The low levels of LiH₁₂¹⁴⁺ as a centred truncated tetrahedron

Nucleus 1 (charge 3) is at the origin; nuclei 2–13 (charge 1) are 1.2 from the origin along the permutations of (3,1,1) with an even number of signs changed. They are held fixed. An electron in ℝ³, at distances r₁, …, r₁₃ from them, has H = −½Δ − 3/r₁ − 1/r₂ − … − 1/r₁₃ in atomic units. Which levels lie below −7.22, and in what order?

Bounds are rounded outwards (lower ones down, upper ones up). Gaps come from the printed bounds, as does the estimate's percentage error, which is rounded down.

The point group Td makes the sites within {2–13} equivalent. Its 5 symmetry sectors are named here by a function that belongs to each, about the centroid, (s) being the invariant one; (x²−y²) is 2-fold, and (x,y,z) and (z(x²−y²)) are 3-fold. The second level of (s) is called 2(s). One s orbital on each of the 13 sites spans 2×(s), 2×(x,y,z), (x²−y²) and (z(x²−y²)).

Charge 3 alone has shells at −9/2, −9/8 and −1/2, and the others add −10.0 at its site. First-order perturbation theory within each shell is uncertified, and its states needn't resemble the true ones. Matched to each sector's levels by rank, it puts 1(s) near −14.47, 1(x,y,z) near −8.698, 2(s) near −7.635, 1(x²−y²) near −4.488 and 2(x,y,z) near −4.464.

By Birman–Schwinger, the levels below −(3.8)²/2 are as many as the eigenvalues above 3.8 of Σ ZᵢPᵢₙ/n, where Zᵢ is site i's charge and Pᵢₙ projects on its shell n of Sturmians (hydrogen orbitals with exponent 3.8) in the inner product of −½Δ + 7.22. Past shell N, replacing 1/n by 0 can only lower that count, and by 1/(N+1) only raise it. The larger count is finite once 15/(N+1) < 3.8, from N = 3 on. Interval arithmetic gives these numbers of levels in each sector, and of states in all:
N | (s) | (x,y,z) | (x²−y²) | others | states | time
2 | ≥1 | ≥0 | ≥0 | ≥0 | ≥1 | 10 ms
3 | 1–10 | 0–18 | 0–9 | 0–10 | 1–110 | 40 ms
4 | 1–3 | 1–3 | 0–1 | 0–1 | 4–17 | 50 ms
6 | 2 | 2 | 1 | 0 | 10 | 0.1 s
So exactly 10 states, not counting spin, lie below −7.22.

Moving the exponent from 3.8 until a count changes encloses each level E.
level | N=4 (0.1 s) | N=8 (0.4 s) | N=11 (2.1 s) | functions | last gap/(−E)
1(s) | [−15.7, −12.0] | [−14.60, −14.32] | [−14.53, −14.41] | 327 | 0.8%
2(s) | [−11.1, −6.3] | [−9.73, −9.47] | [−9.660, −9.565] | 327 | 1%
1(x,y,z) | [−10.8, −8.0] | [−10.36, −10.33] | [−10.354, −10.342] | 871 | 0.1%
2(x,y,z) | [−8.80, −5.06] | [−8.004, −7.943] | [−7.995, −7.982] | 871 | 0.2%
1(x²−y²) | [−9.07, −5.31] | [−8.265, −8.191] | [−8.253, −8.235] | 547 | 0.2%
Of 8 pairs of levels in different sectors, these columns order 3, 8 and 8. N = 11 proves 1(s) < 1(x,y,z) < 2(s) < 1(x²−y²) < 2(x,y,z).

The first excitation, to 1(x,y,z), costs between 4.05 and 4.19. Among the pairs of levels in different sectors that the first-order estimate orders, these bounds confirm 8 and reverse none. The estimate −4.488 for 1(x²−y²) is at least 45% too high.

With all lengths times 2, N = 11 gives 1(s) in [−9.75, −9.20], 1(x,y,z) in [−6.117, −6.096], 2(s) in [−6.16, −5.99], 1(x²−y²) in [−5.258, −5.226] and 2(x,y,z) in [−5.179, −5.149]. These enclosures don't show that any pair changes order.